A one-dimensional cluster ABCD with contact forces

The real line holds one particle A of mass 9, one particle B of mass 1, one particle C of mass 1 and one particle D of mass 3. H = Σpᵢ²/2mᵢ + Σgᵢⱼδ(xᵢ − xⱼ) over six pairs (ħ = 1), where g(AB) = −3, g(AC) = 0, g(AD) = −4, g(BC) = −4, g(BD) = 0 and g(CD) = 1. Is ABCD stable, and where is the bottom E of its spectrum?

Decimal bounds, including those on the margin of stability, are rounded outwards (lower ones down, upper ones up). Percentages come from the printed bounds.

A pair of reduced mass μ has the cusp exp(−κ|x|), with κ = −μg: κ(AB) = 3 × 9/10 = 27/10, κ(AC) = 0 × 9/10 = 0, κ(AD) = 4 × 9/4 = 9, κ(BC) = 4 × 1/2 = 2, κ(BD) = 0 × 3/4 = 0 and κ(CD) = −1 × 3/4 = −3/4. So AB is bound at −½ × 27/10 × 3 = −81/20, AD is bound at −½ × 9 × 4 = −18 and BC is bound at −½ × 2 × 4 = −4.

Hall–Post: the internal kinetic energy is the sum of the pairs' relative ones with weights (mᵢ + mⱼ)/14, and each weight divides that pair's energy. Dropping the CD repulsion leaves E ≥ −(81/20)/(5/7) − 18/(6/7) − 4/(1/7) = −5467/100 = −54.6700.

Barta: E is at least the least Hψ/ψ of any positive ψ. The product ψ of the six cusps cancels every δ, and decays in each gap at the rate a = Σκ of the pairs spanning it. With vᵢ = −∂ᵢ ln ψ/mᵢ, the twelve orderings up to reflection have
ordering | a | v | Hψ/ψ = −Σ½mv² | probability, rounded to sum to 1
ABCD | 117/10, 11, 33/4 | −13/10, 7/10, 11/4, 11/4 | −919/40 | 0.0061
ABDC | 117/10, 11, 5/4 | −13/10, 7/10, 13/4, 5/4 | −979/40 | 0.0401
ACBD | 117/10, 259/20, 33/4 | −13/10, −5/4, 47/10, 11/4 | −1231/40 | 0.0052
ACDB | 117/10, 259/20, 47/10 | −13/10, −5/4, 11/4, 47/10 | −1231/40 | 0.0090
ADBC | 117/10, 39/20, 5/4 | −13/10, 13/4, 7/10, 5/4 | −979/40 | 0.2260
ADCB | 117/10, 39/20, 47/10 | −13/10, 13/4, −11/4, 47/10 | −1531/40 | 0.0601
BACD | 47/10, 11, 33/4 | −47/10, −7/10, 11/4, 11/4 | −227/8 | 0.0151
BADC | 47/10, 11, 5/4 | −47/10, −7/10, 13/4, 5/4 | −239/8 | 0.0997
BCAD | 47/10, 39/20, 33/4 | −47/10, 11/4, −7/10, 11/4 | −227/8 | 0.0852
BDAC | 47/10, 259/20, 5/4 | −47/10, −11/4, 13/10, 5/4 | −1231/40 | 0.0847
CABD | 5/4, 259/20, 33/4 | −5/4, −13/10, 47/10, 11/4 | −1231/40 | 0.0483
CBAD | 5/4, 39/20, 33/4 | −5/4, −7/10, −7/10, 11/4 | −583/40 | 0.3205
The least value, in ADCB, proves E ≥ −1531/40 = −38.2750. The probabilities go as 1/Πa, and averaging with their unrounded values gives E ≤ −23.9795.

The v need not be a gradient. Squaring ∂ᵢ + mᵢvᵢ proves E ≥ −max Σ½mv² whenever the separation speeds of two neighbours, before and after their exchange, add up to at least −2g: 6 for AB, 0 for AC, 8 for AD, 8 for BC, 0 for BD and −2 for CD. The optimum rounds to this, with v reversed and negated in mirror images.
ordering | v | Σ½mv²
ABCD | −1.39, 0.73, 2.95, 2.94 | 26.27755
ABDC | −1.38, 1.47, 3.25, 1.26 | 26.2878
ACBD | −1.18, −1.14, 4.64, 2.39 | 26.24855
ACDB | −1.22, −0.82, 2.38, 4.63 | 26.24905
ADBC | −1.39, 2.68, 0.9, 3.57 | 26.2455
ADCB | −1.1, 3, −2.2, 3.13 | 26.26345
BACD | −4.55, −0.67, 2.46, 2.69 | 26.25125
BADC | −3.9, −0.75, 3.23, 1 | 26.2856
BCAD | −3.6, 2.27, −0.86, 3.04 | 26.24705
BDAC | −3.82, −2.77, 1.25, 0.85 | 26.19805
CABD | −1.18, −1.22, 3.82, 2.77 | 26.19955
CBAD | −3.64, −1.51, −0.55, 3.38 | 26.2627
In BADC, for instance, BA has 3.15 + 2.85 = 6 with ABDC, AD has 3.98 + 4.02 = 8 with BDAC and DC has −2.23 + 0.23 = −2 with BACD. Hence E ≥ −26.2878.

For an upper bound, let the rate in a gap depend freely on the two groups that it separates: a = 11.9 for A–BCD, 4.2 for B–ACD, 2.2 for C–ABD, 9.1 for D–ABC, 11.3 for AB–CD, 12.8 for AC–BD and 3.1 for AD–BC.
ordering | probability | v | Σ½mv² | contacts Σga
ABCD | 0.0110 | −119/90, 0.6, 2.2, 91/30 | 24.27 | −35.7 − 45.2 + 9.1 = −71.8
ABDC | 0.0456 | −119/90, 0.6, 91/30, 2.2 | 24.27 | −35.7 + 2.2 = −33.5
ACBD | 0.0097 | −119/90, −0.9, 3.7, 91/30 | 28.92 | −51.2
ACDB | 0.0211 | −119/90, −0.9, 43/15, 4.2 | 29.42 | 12.8
ADBC | 0.1664 | −119/90, 44/15, 0.9, 2.2 | 23.60 | −47.6 − 8.8 = −56.4
ADCB | 0.0871 | −119/90, 44/15, −1.1, 4.2 | 30.20 | −47.6 + 3.1 − 16.8 = −61.3
BACD | 0.0313 | −4.2, −71/90, 2.2, 91/30 | 27.84 | −12.6 + 9.1 = −3.5
BADC | 0.1293 | −4.2, −71/90, 91/30, 2.2 | 27.84 | −12.6 − 45.2 + 2.2 = −55.6
BCAD | 0.1140 | −4.2, 1.1, −2/3, 91/30 | 25.23 | −16.8 − 36.4 = −53.2
BDAC | 0.1142 | −4.2, −43/15, 53/45, 2.2 | 29.81 | −51.2
CABD | 0.0527 | −2.2, −53/45, 3.7, 91/30 | 29.31 | −38.4
CBAD | 0.2176 | −2.2, −0.9, −2/3, 91/30 | 18.63 | −8.8 − 9.3 − 36.4 = −54.5
The unrounded entries give E ≤ −25.1814, and sums of 3, 8 and 24 such functions give −25.2520, −25.4217 and −25.4781 (1.2 s).

Against E ≤ −25.4781, relative gaps are 115% for Hall–Post, 50% for Barta and 3.0% for the unrounded v, whose bound is −26.2500 (30 ms). Dropping the CD repulsion lowers that to −27.268. Uncertified, the optimum's multipliers (and the trial state) give probability 0.148 (0.197) to CBAD, 0.120 (0.155) to ADBC and 0.155 (0.145) to BADC, the trial state's three likeliest orderings, while ⟨δ⟩ is 2.91 (2.76) for AB, 0.78 (1.28) for AC, 9.02 (9.00) for AD, 2.09 (1.96) for BC, 2.21 (2.17) for BD and 0.68 (1.15) for CD.

The same bound on the fragments gives thresholds of at least −22.1342 for C + ABD, −22 for AD + BC, at least −18.0001 for B + ACD, at least −9.2443 for D + ABC, −81/20 for AB + CD, at least −4.0001 for A + BCD and 0 for AC + BD. So ABCD is stable, by at least 3.3439, or about 13% of |E|.